Lattice gas on a chain with the infinite-range repulsion 64(1/2)ʳ

Each site of an infinite chain holds at most one classical particle, and every pair at distance r costs V(r) = 64(1/2)ʳ. Bound the least energy per site, E₀, over all configurations of density θ = 3/14, 4/17, 3/11, 5/14 or 6/13.

Bounds, including those on the terms of a sum, are rounded outwards (lower ones down, upper ones up). Values marked “about” are rounded to the nearest, and percentages come from the printed numbers.

Number the particles along the chain. The distance from one to its k-th successor is an integer with mean k/θ. If a potential U is convex, Jensen's inequality says that it costs least when that distance takes only the two nearest integers. Summing over k gives Hubbard's lower bound. Here V is convex, with second differences 8, 4, 2, …, so take U = V.

At θ = 3/14, k = 1 to 3 cost at least (U(4) + 2U(5))/3 ≥ 2.666666, (2U(9) + U(10))/3 ≥ 0.104166 and U(14) ≥ 0.003906 per particle. Each further 3 in k adds 14 to the distances, and all those terms add at least 0.000169. The sum, times θ, gives E₀ ≥ 0.59462. Particles at ⌊k/θ⌋ repeat 10001000010000 and have just these distances, so they are a ground state, and the same series, rounded up, gives E₀ ≤ 0.59463. Allowing real distances k/θ would give about 0.56210, which is 5.5% below that, and keeping only k = 1 would give 0.57142, or 3.9% below. The bound has a kink in θ wherever k/θ is an integer r, so the chemical potential jumps by Σ r[V(r−1) − 2V(r) + V(r+1)], here over r = 14, 28, …, which is about 0.0273.

At θ = 4/17, k = 1 to 4 cost at least (3U(4) + U(5))/4 = 3.5, (U(8) + U(9))/2 = 0.1875, (U(12) + 3U(13))/4 ≥ 0.00976 and U(17) ≥ 0.00048 per particle. Each further 4 in k adds 17 to the distances, and all those terms add at least 0.000028. The sum, times θ, gives E₀ ≥ 0.87006. Particles at ⌊k/θ⌋ repeat 10001000100010000 and have just these distances, so they are a ground state, and the same series, rounded up, gives E₀ ≤ 0.87007. Allowing real distances k/θ would give about 0.83533, which is 4.0% below that, and keeping only k = 1 would give 0.82352, or 5.4% below. The jump in chemical potential is a sum over r = 17, 34, …, which is about 0.00415.

At θ = 3/11, k = 1 to 3 cost at least (U(3) + 2U(4))/3 ≥ 5.3333, (2U(7) + U(8))/3 ≥ 0.4166 and U(11) ≥ 0.0312 per particle. Each further 3 in k adds 11 to the distances, and all those terms add at least 0.0028. The sum, times θ, gives E₀ ≥ 1.5774. Particles at ⌊k/θ⌋ repeat 10010001000 and have just these distances, so they are a ground state, and the same series, rounded up, gives E₀ ≤ 1.5775. Allowing real distances k/θ would give about 1.4919, which is 5.4% below that, and keeping only k = 1 would give 1.4545, or 7.8% below. The jump in chemical potential is a sum over r = 11, 22, …, which is about 0.172.

At θ = 5/14, k = 1 to 5 cost at least (U(2) + 4U(3))/5 = 9.6, (2U(5) + 3U(6))/5 = 1.4, (3U(8) + 2U(9))/5 = 0.2, (4U(11) + U(12))/5 ≥ 0.0281 and U(14) ≥ 0.0039 per particle. Each further 5 in k adds 14 to the distances, and all those terms add at least 0.00068. The sum, times θ, gives E₀ ≥ 4.0116. Particles at ⌊k/θ⌋ repeat 10100100100100 and have just these distances, so they are a ground state, and the same series, rounded up, gives E₀ ≤ 4.0117. Allowing real distances k/θ would give about 3.8323, which is 4.5% below that, and keeping only k = 1 would give 3.4285, or 15% below. The jump in chemical potential is a sum over r = 14, 28, …, which is about 0.0273.

At θ = 6/13, k = 1 to 6 cost at least (5U(2) + U(3))/6 ≥ 14.66666, (2U(4) + U(5))/3 ≥ 3.33333, (U(6) + U(7))/2 = 0.75, (U(8) + 2U(9))/3 ≥ 0.16666, (U(10) + 5U(11))/6 ≥ 0.03645 and U(13) ≥ 0.00781 per particle. Each further 6 in k adds 13 to the distances, and all those terms add at least 0.00231. The sum, times θ, gives E₀ ≥ 8.7522. Particles at ⌊k/θ⌋ repeat 1010101010100 and have just these distances, so they are a ground state, and the same series, rounded up, gives E₀ ≤ 8.7523. Allowing real distances k/θ would give about 8.4641, which is 3.3% below that, and keeping only k = 1 would give 6.7692, or 23% below. The jump in chemical potential is a sum over r = 13, 26, …, which is about 0.0508.